Twelve strictly correlated electrons in a Gaussian dot

In the continuous plane, twelve electrons have a density ρ ∝ exp(−r²). Pairs at distance d repel with w = exp(−d/2)/d. V is the least mean repulsion of any plan, a joint distribution of the 12 positions with density ρ.

Bounds on V are rounded outwards (lower ones down, upper ones up), and percentages come from the printed numbers unless stated otherwise.

A first bound uses only ∫r²ρ = 12·1 = 12. As Σ_{i<j} d² = 12Σ|r_i|² − |Σr_i|², the mean d² of the 66 pairs is at most (2/11)·12 ≈ 2.18, and since w is falling and convex in d², V is at least 66 times w at that d²: V ≥ 21.3.

Upper bounds. The mean number N(r) within r is 1, 2, … at r = 0.295, 0.427, 0.536, 0.637, 0.734, 0.833, 0.936, 1.05, 1.18, 1.34, 1.58. Cut ρ into 2400 thin annuli of equal weight, deal them into 200 equally likely configurations, optimize each one's angles and rotate it at random. Placing electrons at N(r) = t, 1 + t, 2 + t, … for 0 < t < 1 gives V ≤ 35.924, the zigzag t, 2 − t, 2 + t, 4 − t, 4 + t, … gives 35.804, and annealing the deal gives 35.743 (20 s).

Lower bounds. Suppose w ≥ g = u(r) + u(r′) + Σ_{l≤L} K_l(r, r′) cos lθ at all radii and mutual angles θ, where each kernel K_l is positive semidefinite. Summed over all pairs and self-pairs, its term is a sum of squared multipole moments, which average at least those of ρ (zero for l > 0). So V ≥ 11∫ρu + ½∬ρρK₀ − ½Σ∫ρK_l(r, r). A semidefinite program finds g in 20 radial splines, and interval arithmetic checks it everywhere, lowering it slightly where needed. Gaps to the best plan are relative to its repulsion:
L | unknowns | V ≥ | gap | time | g at r = r′ = 0.83
0 | 210 | 20.844 | 42% | 5 s | 0.263
1 | 420 | 30.308 | 15% | 8 s | 0.468 + 0.298 cos θ
2 | 630 | 33.849 | 5.3% | 8 s | 0.603 + 0.497 cos θ + 0.157 cos 2θ
3 | 840 | 35.157 | 1.6% | 9 s | 0.690 + 0.628 cos θ + 0.254 cos 2θ + 0.081 cos 3θ
4 | 1050 | 35.580 | 0.46% | 12 s | 0.745 + 0.715 cos θ + 0.324 cos 2θ + 0.130 cos 3θ + 0.039 cos 4θ
6 | 1470 | 35.675 | 0.19% | 19 s | 0.775 + 0.761 cos θ + 0.362 cos 2θ + 0.159 cos 3θ + 0.060 cos 4θ + 0.015 cos 5θ
8 | 1890 | 35.677 | 0.18% | 30 s | 0.774 + 0.760 cos θ + 0.362 cos 2θ + 0.159 cos 3θ + 0.060 cos 4θ + 0.015 cos 5θ
Terms of g under 0.0005 in size are left out.

So 35.677 ≤ V ≤ 35.743. What follows is uncertified. In the best plan, multipole fluctuations account for 6% of the unrounded gap (l = 0), 15% (l = 1), 6% (l = 2), 4% (l = 3), 5% (l = 4) and 3% (l = 5). The rest is any other l, w − g on the plan's pairs, and discretization.

The bound's derivative approximates the Kantorovich potential v = δV/δρ; a trap −v would balance the repulsion. The last three columns are averages over the best plan, for an electron at r and for the count within r:
r | N(r) | ρ | v − v(2) | outward force | distance to nearest neighbour | count's variance
0.13 | 0.20 | 3.8 | 8.62 | 1.9 | 0.55 | 0.16
0.23 | 0.62 | 3.6 | 8.37 | 3.2 | 0.57 | 0.24
0.4 | 1.77 | 3.3 | 7.66 | 5.3 | 0.53 | 0.41
0.54 | 3.04 | 2.9 | 6.86 | 6.1 | 0.55 | 0.28
0.66 | 4.24 | 2.5 | 6.10 | 6.7 | 0.59 | 0.18
0.77 | 5.37 | 2.1 | 5.36 | 6.8 | 0.61 | 0.78
0.89 | 6.57 | 1.7 | 4.55 | 6.6 | 0.68 | 0.68
1 | 7.59 | 1.4 | 3.85 | 6.1 | 0.67 | 0.41
1.2 | 9.16 | 0.90 | 2.71 | 5.1 | 0.80 | 0.50
1.4 | 10.31 | 0.54 | 1.79 | 4.2 | 0.89 | 0.22
1.7 | 11.33 | 0.21 | 0.737 | 2.9 | 1.1 | 0.23
2 | 11.78 | 0.070 | 0 | 2.1 | 1.3 | 0.17

How closely the rounded series for g follow w at r = r′ = 0.83:
θ | w | L = 1 | L = 2 | L = 4 | L = 8
15° | 4.141 | 0.756 | 1.219 | 1.828 | 1.968
30° | 1.878 | 0.726 | 1.112 | 1.507 | 1.570
45° | 1.146 | 0.679 | 0.954 | 1.120 | 1.128
60° | 0.796 | 0.617 | 0.773 | 0.791 | 0.792
75° | 0.597 | 0.545 | 0.596 | 0.577 | 0.589
90° | 0.474 | 0.468 | 0.446 | 0.460 | 0.472
105° | 0.393 | 0.391 | 0.338 | 0.391 | 0.392
120° | 0.339 | 0.319 | 0.276 | 0.336 | 0.335
150° | 0.280 | 0.210 | 0.251 | 0.268 | 0.280
180° | 0.263 | 0.170 | 0.263 | 0.263 | 0.262

Each program's dual is a relaxed pair distribution. In any plan 12 + 2⟨Σ_{i<j} cos lθ⟩ is a mean square, but these distributions need to keep it nonnegative only for l ≤ L:
l | L = 1 | L = 2 | L = 4 | L = 8 | plan
1 | 0.3 | 0.2 | 0.5 | 0.5 | 0.4
2 | −113 | 1.5 | 0.5 | 0.7 | 0.7
3 | 42 | −102 | 1.5 | 0.6 | 0.8
4 | 124 | 54 | 9 | 10 | 8
5 | −35 | 19 | −41 | 2.2 | 7
6 | −79 | 95 | 62 | 2.0 | 3.0

Some of the plan's configurations, as radii and angles from the outermost, with their repulsion before rounding:
1.4 at 0°, 1.3 at 73°, 1.3 at 182°, 1.3 at 289°, 1.0 at 134°, 1.0 at 231°, 0.68 at 33°, 0.66 at 330°, 0.55 at 97°, 0.51 at 265°, 0.46 at 181°, 0.093 at 13°: repulsion 36.3
1.5 at 0°, 1.4 at 79°, 1.2 at 294°, 1.1 at 192°, 1.1 at 142°, 0.99 at 240°, 0.75 at 38°, 0.65 at 337°, 0.60 at 102°, 0.42 at 180°, 0.42 at 268°, 0.16 at 38°: repulsion 36.4
1.9 at 0°, 1.5 at 124°, 1.2 at 294°, 1.1 at 185°, 0.98 at 238°, 0.86 at 34°, 0.80 at 84°, 0.69 at 342°, 0.61 at 138°, 0.47 at 284°, 0.36 at 203°, 0.21 at 47°: repulsion 35.6
2.0 at 0°, 1.4 at 88°, 1.3 at 280°, 1.2 at 184°, 0.85 at 33°, 0.83 at 139°, 0.82 at 228°, 0.81 at 334°, 0.54 at 88°, 0.50 at 279°, 0.31 at 182°, 0.25 at 8°: repulsion 35.5
1.9 at 0°, 1.6 at 146°, 1.1 at 303°, 1.0 at 200°, 0.94 at 46°, 0.91 at 96°, 0.90 at 251°, 0.70 at 357°, 0.63 at 146°, 0.39 at 300°, 0.33 at 208°, 0.28 at 66°: repulsion 35.6